Density-matrix conditions for a Möbius ladder with 3 rungs in the Hubbard model

The six sites have one orbital each, and the nine bonds are 1–2–3–4–5–6, 1–4, 1–6, 2–5 and 3–6. The Hamiltonian is H = −t Σ hᵢⱼ + U Σ nᵢ↑nᵢ↓, where hᵢⱼ = Σσ (c†ᵢσ cⱼσ + h.c.) hops along a bond. Here t = 1 and U = 4, so energies are in units of t.

We bound E₀, the lowest energy of this finite lattice model with five electrons and any spin, by minimizing ⟨H⟩ under conditions that every two-electron density matrix obeys. The dual solutions are verified in interval arithmetic.

Bounds are rounded outwards (lower ones down, upper ones up, after a tiny safety margin that can shift even round values). Gaps, gains and their percentages come from the printed numbers.

The one-electron levels are ±3 and 0 (four times), so five free electrons leave an open shell, with three in the four orbitals at 0. The best determinant found gives E₀ ≤ −3.891 and a Lanczos vector of spin 1/2 over 300 determinants gives E₀ ≤ −4.195, a correlation energy of 0.304.

Averaged over spin rotations and the 72 permutations of the sites that preserve H, the one- and two-electron density matrices have 25 distinct entries, which fix ⟨H⟩ and are tied by ⟨Σnᵢ⟩ = 5 and ⟨c†c(Σnᵢ − 5)⟩ = 0. Condition D asks for ⟨A†A⟩ ≥ 0 for every combination A of products cc, which gives blocks of 21 singlet and 15 triplet pairs. Alone, it lets all 10 electron pairs take the ground state of two electrons with the one-body terms divided by 4. That energy is at least −1.2976 for a singlet and −0.7501 for a triplet, so E₀ ≥ 10×(−1.2976) = −12.9760. This puts 4.53 electrons in one orbital.

Q does the same for c†c†, and G for c†c less a constant, with 36 charge and 36 spin operators. T1 and T2 ask for ⟨A†A + AA†⟩ ≥ 0 with A made of ccc or of c†cc, in which three-electron terms cancel; T2 has 216 spin-½ and 90 spin-3/2 operators. Symmetry splits the blocks further.

conditions | largest block | seconds | E₀ ≥ | gap/correlation energy
DQ | 8 | 0.05 | −5.067 | 287%
DG | 10 | 0.06 | −4.795 | 197%
DQG | 10 | 0.08 | −4.769 | 189%
DQG + T1 | 18 | 0.1 | −4.618 | 139%
DQG + T2 terms within a bond | 17 | 0.1 | −4.769 | 189%
DQG + T2 terms on any two sites | 26 | 0.1 | −4.748 | 182%
DQG + T1 + T2 | 56 | 0.4 | −4.535 | 112%
DQG at Sᶻ = ½, without the spin average | 20 | 0.1 | −4.653 | 151%

The optima found violate the missing conditions by these lowest eigenvalues, for A with a unit vector of coefficients over distinct products of spin orbitals.

optimum | Q (singlet, triplet) | G (charge, spin) | T1 (spin ½, 3/2) | T2 (spin ½, 3/2)
D | −1.3, −1.3 | −0.63, −6.8 | −1.4, −1.4 | −6.8, −6.8
DQ | imposed | −0.26, −0.12 | −0.089, −0.043 | −0.27, −0.16
DG | −0.040, ≥ 0 | imposed | −0.055, ≥ 0 | −0.067, −0.037
DQG | imposed | imposed | −0.041, ≥ 0 | −0.044, −0.037
DQG + T1 | imposed | imposed | imposed | −0.022, −0.037

A most violated T2 operator at the DQG optimum has 1%, 73% and 26% of its weight on one, two and three sites. Of the 0.234 that T1 and T2 gain together, T1 alone brings 65% and T2 within bonds 0%. Taking one block out of DQG lowers its unrounded bound by 0.670 for D's singlets, 0.236 for G's spin block, 0.035 for G's charge block, 0.026 for Q's singlets and 0.006 for D's triplets, and by under 0.001 for Q's triplets. Some of the uncertified optimal moments compare with the symmetry-averaged trial state's as follows.

moment | DQ | DQG | all five | trial state
⟨n₁↑n₁↓⟩ | 0.014 | 0.024 | 0.034 | 0.048
⟨h₁₂⟩ | 0.601 | 0.593 | 0.595 | 0.595
⟨S₁·S₂⟩ | −0.241 | −0.188 | −0.177 | −0.192
natural occupation 2 | 0.756 | 0.778 | 0.769 | 0.766
natural occupation 3 | 0.756 | 0.778 | 0.769 | 0.766
natural occupation 4 | 0.756 | 0.778 | 0.769 | 0.766

As U varies, the first three rungs give these lower bounds.

U | best determinant | trial spin | E₀ ≤ | DQ | DG | DQG | last gap/correlation energy
−4 | −11.891 | 1/2 | −12.195 | −41.183 | −13.674 | −13.671 | 486%
1 | −5.366 | 1/2 | −5.399 | −5.556 | −5.488 | −5.486 | 264%
2 | −4.800 | 1/2 | −4.912 | −5.320 | −5.169 | −5.162 | 223%
4 | −3.891 | 1/2 | −4.195 | −5.067 | −4.795 | −4.769 | 189%
8 | −3.085 | 3/2 | −3.456 | −4.856 | −4.461 | −4.414 | 258%
16 | −2.999 | 3/2 | −3.050 | −4.710 | −4.234 | −4.174 | 2204%